Two bosons on a ring with two barriers

Two bosons (ħ = m = 1) move in the continuum on a ring of circumference 10, with −5 ≤ x ≤ 5, in the potential v(x) = 2χ[−2.75, −2.25] + 2χ[2, 3], where χ is 1 on its interval and 0 elsewhere. They have the softened dipolar repulsion w(r) = 1/(r² + 0.5625)^(3/2) along the chord r = (10/π)|sin(πΔx/10)|. E is the lowest level without flux. What does a flux Φ of half a quantum do?

Bounds, including those on w and one-particle levels, are rounded outwards (lower ones down, upper ones up). Tabulated gaps come from the printed numbers.

The lowest one-particle levels are:
Φ | orbital | free wavenumber | energy to first order in v | certified at least
0 | 1 | 0 | 0 + 0.300 | 0.139
0 | 2, 3 | ±(1/5)π | 0.197 + 0.300 ± 0.285 | 0.208, 0.569
0 | 4, 5 | ±(2/5)π | 0.790 + 0.300 ± 0.245 | 0.833, 1.302
½ | 1, 2 | ±(1/10)π | 0.049 + 0.300 ± 0.097 | 0.153, 0.186
Dropping w gives E ≥ 2 × 0.139 = 0.278, and w ≥ w(10/π) ≥ 0.028 raises that to 0.306.

A preliminary trial state gives E ≤ 0.39. Bazley's inequality w ≥ P[P(w + c)⁻¹P]⁻¹P − c holds for any projection P and shift c > 0. If P keeps the orbital products with energy under the cutoff 0.39 + c, all others stay at or above 0.39, and a finite matrix gives the bound. For the orbitals (1,1) alone, ⟨w⟩ ≈ 0.433 would become 1/2.144 − 0.3 ≈ 0.166 at c = 0.3. The cutoff 0.69 keeps (1,1), (1,2) and (2,2), where 1/(w + 0.3) ≈ [[2.144, 0, −0.784], [0, 1.351, 0], [−0.784, 0, 2.094]]. From unrounded entries and orbital energies, H becomes [[0.519, 0, 0.202], [0, 0.788, 0], [0.202, 0, 0.670]], which gives 0.378. The best trial state's main configurations in the first eight orbitals have these uncertified weights.
orbitals | energy | in that matrix's lowest state | in the best trial state
(1,1) | 2 × 0.139 = 0.278 | 0.6759 | 0.6353
(2,2) | 2 × 0.208 = 0.416 | 0.3241 | 0.3567
(1,3) | 0.139 + 0.569 = 0.708 | left out | 0.0038
(3,3) | 2 × 0.569 = 1.138 | left out | 0.0035
(2,4) | 0.208 + 0.833 = 1.041 | left out | 0.0002
all others | – | under 0.0005 | 0.0005

Rayleigh–Ritz gives upper bounds, and gaps are relative to w's effect, 0.105.
c | cutoff | states | lower | upper | gap | time
0.3 | 0.69 | 3 | 0.378 | 0.395 | 16% | 30 ms
1 | 1.39 | 8 | 0.3826 | 0.3845 | 1.8% | 30 ms
3 | 3.39 | 24 | 0.38325 | 0.38349 | 0.23% | 30 ms
10 | 10.39 | 82 | 0.383315 | 0.383351 | 0.034% | 40 ms
30 | 30.39 | 249 | 0.383316 | 0.383347 | 0.030% | 80 ms
So 0.383316 ≤ E ≤ 0.383347. Even without w, the enclosures of the orbital energies would leave a gap of 4.4×10⁻⁵. The trial state has ⟨w⟩ ≈ 0.0497 and largest natural occupations 1.278, 0.714, 0.008, under 0.001.

The same method encloses the other state.
state | bound without w | main orbitals and weight | lower | upper | minus E
lowest level at Φ = ½ | 0.306 | (1,1), 55% | 0.390881 | 0.390908 | [0.007534, 0.007592]
The flux raises the ground state by between 0.007534 and 0.007592.

Other repulsions give:
w | ground state at Φ = 0 | at Φ = ½ | shift
0.1/(r² + 0.5625)^(3/2) | [0.31033, 0.31038] | [0.33422, 0.33427] | [0.02384, 0.02394]
0.25/(r² + 0.5625)^(3/2) | [0.33416, 0.33421] | [0.34970, 0.34974] | [0.01549, 0.01558]
0.5/(r² + 0.5625)^(3/2) | [0.35528, 0.35532] | [0.36568, 0.36572] | [0.01036, 0.01044]
1.5/(r² + 0.5625)^(3/2) | [0.40685, 0.40689] | [0.41346, 0.41350] | [0.00657, 0.00665]